Is there a complete gap above band 2 of a square lattice with plane group p4?

An atom in the infinite continuum has H = −∇² + V with

V = 3 cos x cos y + 1.5 [cos(2x + y) + cos(x − 2y)] − 2 cos 2x cos 2y.

Lengths are in units of a/2π and energies of (2πħ/a)²/2m, for a square of side a. Reciprocal vectors G = (h, j) have integer entries, and |G|² = h² + j². Bound Δ = min E₃(k) − max E₂(k), over the whole Brillouin zone of the primitive cell.

Bounds are rounded outwards (lower ones down, upper ones up), and squared distances are rounded up. Percentages and bounds on Δ come from the printed numbers, unless marked “before rounding” or “by slope”.

Term by term V ≥ −(3×1 + 1.5×2 + 2×1) = −8, and subdividing the cell proves V ≥ v = −5.01. Treated as separate oscillators (uncertified), the wells give Δ ≈ 2.7.

well at (in units of π) | per primitive cell | V | curvatures κ | quanta √(2κ) | lowest level
(0, 1) | 2 | −5.00 | 3.50, 18.5 | 2.65, 6.08 | −0.64
(1, 1) | 1 | −2.00 | 12.5, 12.5 | 5.00, 5.00 | 3.00

Symmetry and time reversal leave 1/4 of the zone, a triangle with corners Γ = (0, 0), M = (1/2, 1/2) and M′ = (1/2, −1/2), where |k|² ≤ 1/2. Plane waves up to a cutoff give upper bounds. On the rest H(k) ≥ d(G) = (|G| − |k|max)² − 5.01. If every d exceeds −0.1, subtracting Σ V|G⟩⟨G|V/(d + 0.1) over them (Schur) gives a lower matrix, whose levels below −0.1 are lower bounds at every k. Where a coarse search puts the edges, the two matrices give:

G² up to | waves | least d | E₂ at Γ | E₃ at M
2 | 9 | (√4 − 0.707)² − 5.01 ≈ −3.3 | ≤ −0.74, no lower bound | ≤ 0.61, no lower bound
5 | 21 | (√8 − 0.707)² − 5.01 ≈ −0.5 | ≤ −1.25, no lower bound | ≤ −0.07, no lower bound
13 | 45 | (√16 − 0.707)² − 5.01 ≈ 5.8 | [−1.486, −1.445] | [−0.364, −0.316]
29 | 97 | (√32 − 0.707)² − 5.01 ≈ 19.5 | [−1.46176, −1.46091] | [−0.3421, −0.3408]
53 | 177 | (√58 − 0.707)² − 5.01 ≈ 42.7 | [−1.46144, −1.46142] | [−0.34177, −0.34176]

With 177 waves, the symmetry points and corners show that Δ ≤ −0.34 + 1.47 = 1.13:

k | levels for V = 0 | lower bands, roughly | E₂ | E₃
Γ | 0, 1 (×4) | −1.6 | [−1.47, −1.46] | [−0.22, −0.21]
X = (1/2, 0) | 1/4 (×2), 5/4 (×4) | −1.5 | [−1.54, −1.53] | [−0.21, −0.20]
M | 1/2 (×4) | −1.5 | [−1.54, −1.53] | [−0.35, −0.34]

In between, use that H(k) − |k|² is affine in k. Cut the domain into six cells and freeze the two lowest states of each centre. Their top Ritz value is at least E₂ and convex in k, so the corners prove E₂ ≤ −1.41:

corners | top Ritz value there
Γ, (1/4, 0), (1/4, −1/4) | −1.41, −1.46, −1.45
Γ, (1/4, 1/4), (1/4, 0) | −1.41, −1.45, −1.46
(1/4, −1/4), (1/2, 0), M′ | −1.46, −1.45, −1.45
(1/4, 0), (1/4, 1/4), (1/2, 0) | −1.46, −1.45, −1.49
(1/4, 0), (1/2, 0), (1/4, −1/4) | −1.46, −1.49, −1.45
(1/4, 1/4), M, (1/2, 0) | −1.46, −1.45, −1.45

For E₃, cut the domain afresh, and in each cell add to the lower matrix a large multiple of the projector on the centre's two lowest states. That has rank two, so the least eigenvalue μ is still at most E₃. For any point c, μ − |k − c|² is concave in k, so its least value at the corners bounds the whole cell. With rounded entries this gives E₃ ≥ −0.38:

corners | μ there | c | squared distance to c | least difference
Γ, (1/4, 1/4), (1/2, 0) | −0.29, −0.29, −0.26 | (0.22, 0.03) | 0.05, 0.05, 0.08 | −0.34
Γ, (1/2, 0), (1/4, −1/4) | −0.28, −0.26, −0.30 | (0.23, −0.06) | 0.06, 0.08, 0.04 | −0.34
(1/4, −1/4), (1/2, −1/4), M′ | −0.29, −0.31, −0.37 | (0.46, −0.46) | 0.09, 0.05, 0.01 | −0.38
(1/4, −1/4), (1/2, 0), (1/2, −1/4) | −0.30, −0.23, −0.31 | (0.4, −0.25) | 0.03, 0.08, 0.01 | −0.33
(1/4, 1/4), (1/2, 1/4), (1/2, 0) | −0.30, −0.31, −0.24 | (0.4, 0.25) | 0.03, 0.01, 0.08 | −0.33
(1/4, 1/4), M, (1/2, 1/4) | −0.30, −0.37, −0.31 | (0.44, 0.44) | 0.08, 0.01, 0.04 | −0.38

Conversely, E₂ ≥ −1.461431 at Γ and E₃ ≤ −0.341765 at M, so Δ ≤ 1.119666. The slack is the distance to that, as a share of its size. Now bisect the worst cell repeatedly, each half keeping its parent's bound if that is better. Here the corner values and distances aren't rounded. For comparison, the last column uses only that √(E + 5.01) has slope at most 1 in k, with at least as many cells.

cells | max E₂ ≤ | min E₃ ≥ | Δ ≥ | slack | time | Δ ≥, by slope
1 + 1 | −1.25 | −0.75 | 0.50 | 55% | 21 ms | −3.00
6 + 6 | −1.415 | −0.370 | 1.045 | 6.7% | 0.2 s | −0.85
24 + 24 | −1.46067 | −0.34182 | 1.11885 | 0.073% | 0.6 s | 0.19
100 + 24 | −1.461428 | −0.341817 | 1.119611 | 0.0049% | 1.1 s | 0.72

So 1.119611 ≤ Δ ≤ 1.119666, and the gap is complete. Before rounding, the cutoff's uncertainty in the two levels behind the upper bound makes up 8.6% of this interval. Discarding the cells whose bounds rule them out puts the maximum within 0.032 of Γ and the minimum within 0.016 of M, up to symmetry, so the gap is indirect. The oscillator estimate is about 2.4 times the gap.

The same proof at other depths gives:

V scaled by | max E₂ | min E₃ | Δ
0.25 | [0.53, 0.54] | [0.57, 0.58] | [0.03, 0.05]
0.5 | [−0.06, −0.05] | [0.42, 0.43] | [0.47, 0.49]
0.75 | [−0.74, −0.73] | [0.10, 0.11] | [0.83, 0.85]
1 | [−1.461431, −1.461428] | [−0.341817, −0.341765] | [1.119611, 1.119666]